Be₂⁷⁺ at a bond length of 1, lowest δu state: a moment bootstrap for the energy, and which identities to add

An electron moves around two fixed nuclei on the z axis: A, of charge 4, at z = −0.5, and B, of charge 4, at z = 0.5. Its distances are a from A and b from B. E is the lowest level with angular momentum 2 about the z axis that is odd in z. In atomic units, without the constant Coulomb energy between A and B,
  H = −∇²/2 + V, with V = −4/a − 4/b.
A large variational calculation gives E ≈ −1.99209 (computed), and the continuum for this symmetry starts at 0. The task is to prove a lower bound without a basis set.

The configurations are |a − b| ≤ 1 ≤ a + b. Let c = (a² + b² − 1)/(2ab), the cosine of the angle between the directions to A and B. Also z = (a² − b²)/2. The lowest state is unique and has no nodes beyond those that its symmetry forces, so it is χ times a function of a and b that is symmetric in a and b, where χ = (x + iy)²z. As ∇²χ = 0, ∇²(χf) = χΔf, where Δf = ∇²f + 2∇χ·∇f/χ. Then
  |∇a|² = 1, |∇b|² = 1, ∇a·∇b = c, Δa = 1/(az) + 8/a, Δb = 8/b − 1/(bz).

Let ψ be the lowest state, ⟨X⟩ the mean of X with weight |ψ|², and g = ∇ ln(ψ/χ). For any function f, ⟨f(H − E)⟩ = 0, which after integrating by parts reads
  ⟨f|g|²/2 + f(V − E) − Δf/4⟩ = 0.
For any vector field Y, integrating by parts gives
  ⟨Y·g + div Y/2⟩ = 0,
where div includes the weight |χ|², so that div(h∇v) = ∇h·∇v + hΔv. Here Y and ∇f must stay bounded near the charges, have no jumps, and grow at most like a power, so that no boundary term is left. The bootstrap keeps a few of these identities, forgets that they come from a wave function, and allows any probability distribution of the configuration and of g that satisfies them. The bound is the lowest energy of any allowed distribution. An identity that this distribution already satisfies can't improve it alone. One that it violates may not either, if other distributions tie with it. To prove a bound, add the identities with multipliers, so that f and Y become sums. Completing the square in g gives
  ⟨f(V − E) − Δf/4 + div Y/2 − |Y|²/(2f)⟩ ≤ 0, provided that f ≥ 0.
So if the function in these brackets is nowhere negative with E₀ in place of E, then (E − E₀)⟨f⟩ ≥ 0, and E ≥ E₀. “Proved” means that this was verified rigorously for all configurations by Bernstein subdivision. Proved bounds are rounded down, and the gaps and their percentages come from the bounds and E as printed. Limits are for ε → 0⁺, and a vanishing probability can still add to a mean that is large there. The distributions are rounded, so they meet even the kept identities only to within about 3% of their terms.

Each round scans a list of 16 simple identities for single additions, taking each f with its matching Y. It also looks for groups, by adding all the identities up to some degree and, if they gain, dropping the least useful in turn. It sets aside additions that gain too little, are numerically doubtful, or would bring more than 6 new identities or 17 in all. Of the rest it keeps the one with the largest estimate of ln(old gap/new gap)/(n + 1), even if another has a better bound. Here n is the number of identities added, and the gap is to the computed E. Any other additions shown are picked afterwards, and only if their bounds are worse and don't nearly tie. The tests on the distributions also come afterwards, and play no part in the choice.

Start with (1) and (2):
  (1) f = 1: ⟨|g|²⟩/2 − 4⟨1/a⟩ − 4⟨1/b⟩ − E = 0.
  (2) Y = ∇a + ∇b: ⟨∇a·g⟩ + ⟨∇b·g⟩ + ⟨1/(az)⟩/2 − ⟨1/(bz)⟩/2 + 4⟨1/a⟩ + 4⟨1/b⟩ = 0.
With f = 1 and Y = 1.334∇a + 1.334∇b, E ≥ −3.56 is proved, which leaves a gap of 1.6 to the computed E.
The allowed distribution with the lowest energy is about this one (computed), which no wave function has:
  probability 1 at a = 1/ε + 1, b = 1/ε (far away, on the axis, on the side of B), with g = −1.33∇a − 1.33∇b
  probability 1.8ε at a = 1 + ε, b = ε (at B), with g = −1.33∇a − 1.33∇b

Round 1. Some of the candidate identities, tested on this distribution with E = −3.56:
  (3) f = a + b: ⟨(a + b)|g|²⟩/2 − ⟨1/(az)⟩/4 + ⟨1/(bz)⟩/4 − 2⟨1/a⟩ − 2⟨1/b⟩ − 8 − 4⟨a/b⟩ − 4⟨b/a⟩ − E⟨a + b⟩ = 0.
    Here the left side tends to +∞.
  (4) Y = a∇b + b∇a: ⟨b∇a·g⟩ + ⟨a∇b·g⟩ − ⟨a/(bz)⟩/2 + ⟨b/(az)⟩/2 + 4⟨a/b⟩ + 4⟨b/a⟩ + ⟨c⟩ = 0.
    Here the left side tends to −∞.
  (5) f = a³ + b³: ⟨(a³ + b³)|g|²⟩/2 − 3⟨a/z⟩/4 + 3⟨b/z⟩/4 − 15⟨a⟩/2 − 15⟨b⟩/2 − 4⟨a³/b⟩ − 4⟨a²⟩ − 4⟨b³/a⟩ − 4⟨b²⟩ − E⟨a³ + b³⟩ = 0.
    Here the left side tends to +∞.
  (6) Y = a³∇b + b³∇a: ⟨b³∇a·g⟩ + ⟨a³∇b·g⟩ − ⟨a³/(bz)⟩/2 + ⟨b³/(az)⟩/2 + 4⟨a³/b⟩ + 4⟨b³/a⟩ + 3⟨a²c⟩/2 + 3⟨b²c⟩/2 = 0.
    Here the left side tends to −∞.
  (7) Y = a³∇a + b³∇b: ⟨a³∇a·g⟩ + ⟨b³∇b·g⟩ + ⟨a²/z⟩/2 − ⟨b²/z⟩/2 + 11⟨a²⟩/2 + 11⟨b²⟩/2 = 0.
    Here the left side tends to −∞.
  (8) f = ab: ⟨ab|g|²⟩/2 + ⟨a/(bz)⟩/4 − ⟨b/(az)⟩/4 − 2⟨a/b⟩ − 2⟨b/a⟩ − 4⟨a⟩ − 4⟨b⟩ − ⟨c⟩/2 − E⟨ab⟩ = 0.
    Here the left side tends to +∞.
  (9) Y = ab∇a + ab∇b: ⟨ab∇a·g⟩ + ⟨ab∇b·g⟩ − ⟨a/z⟩/2 + ⟨b/z⟩/2 + ⟨a(9 + c)⟩/2 + ⟨b(9 + c)⟩/2 = 0.
    Here the left side tends to −∞.
Adding identities to those kept so far would give (computed):
  (3) and (4): E ≥ −2.07
  (5), (6) and (7): E ≥ −2.18
  (8) and (9): E ≥ −2.24
Keep (3) and (4). Leaving one of them out would give, for example (computed):
  (3) alone: E ≥ −2.20
With f = 1 + 0.4a + 0.4b and Y = (1.67 + 0.63b)∇a + (1.67 + 0.63a)∇b, E ≥ −2.068 is proved, which leaves a gap of 0.076.

Round 2. Some of the candidate identities:
  (10) f = a² + b²: ⟨(a² + b²)|g|²⟩/2 − 9 − 4⟨a²/b⟩ − 4⟨a⟩ − 4⟨b²/a⟩ − 4⟨b⟩ − E⟨a² + b²⟩ = 0.
  (11) Y = a∇a + b∇b: ⟨a∇a·g⟩ + ⟨b∇b·g⟩ + 9 = 0.
Adding identities to those kept so far would give (computed):
  (8) and (9): no gain (meaning under about 1% of what is left to gain)
  (5) and (10): E ≥ −2.018
  (11): E ≥ −2.063
Keep (5) and (10). Leaving one of them out would give, for example (computed):
  (10) alone: no gain
  (5) alone: no gain
With f = 1 + 1.007a + 1.007b − 0.193a² − 0.193b² + 0.023a³ + 0.023b³ and Y = (2.385 + 0.9b)∇a + (2.385 + 0.9a)∇b, E ≥ −2.019 is proved, which leaves a gap of 0.027.

Round 3. Some of the candidate identities:
  (12) Y = a²∇a + b²∇b: ⟨a²∇a·g⟩ + ⟨b²∇b·g⟩ + ⟨a/z⟩/2 − ⟨b/z⟩/2 + 5⟨a⟩ + 5⟨b⟩ = 0.
Adding identities to those kept so far would give (computed):
  (8) and (9): E ≥ −2.0109
  (7): E ≥ −2.0118
  (11): E ≥ −2.0112
  (12): E ≥ −2.0094
Keep (12). With f = 1 + 0.496a + 0.496b − 0.134a² − 0.134b² + 0.012a³ + 0.012b³ and Y = (1.774 + 0.33b − 0.06a²)∇a + (1.774 + 0.33a − 0.06b²)∇b, E ≥ −2.0096 is proved, which leaves a gap of 0.018.

Round 4. Some of the candidate identities:
  (13) Y = a²∇b + b²∇a: ⟨b²∇a·g⟩ + ⟨a²∇b·g⟩ − ⟨a²/(bz)⟩/2 + ⟨b²/(az)⟩/2 + 4⟨a²/b⟩ + 4⟨b²/a⟩ + ⟨ac⟩ + ⟨bc⟩ = 0.
Adding identities to those kept so far would give (computed):
  (13): no gain
  (8) and (9): E ≥ −2.0071
  (9): E ≥ −2.0084
  (8) and (11): E ≥ −2.0060
Keep (8) and (11). Leaving one of them out would give, for example (computed):
  (8) alone: E ≥ −2.0074
  (11) alone: E ≥ −2.0086
With f = 1 + 0.899a + 0.899b − 0.27a² + 0.12ab − 0.27b² + 0.016a³ + 0.016b³ and Y = (2.066 + 0.3a + 0.65b − 0.157a²)∇a + (2.066 + 0.65a + 0.3b − 0.157b²)∇b, E ≥ −2.0064 is proved, which leaves a gap of 0.014.
One more round was tried, but did not end in a better proved bound.

With 9 identities, the gap is 0.91% of the first one, and 0.72% of the binding energy.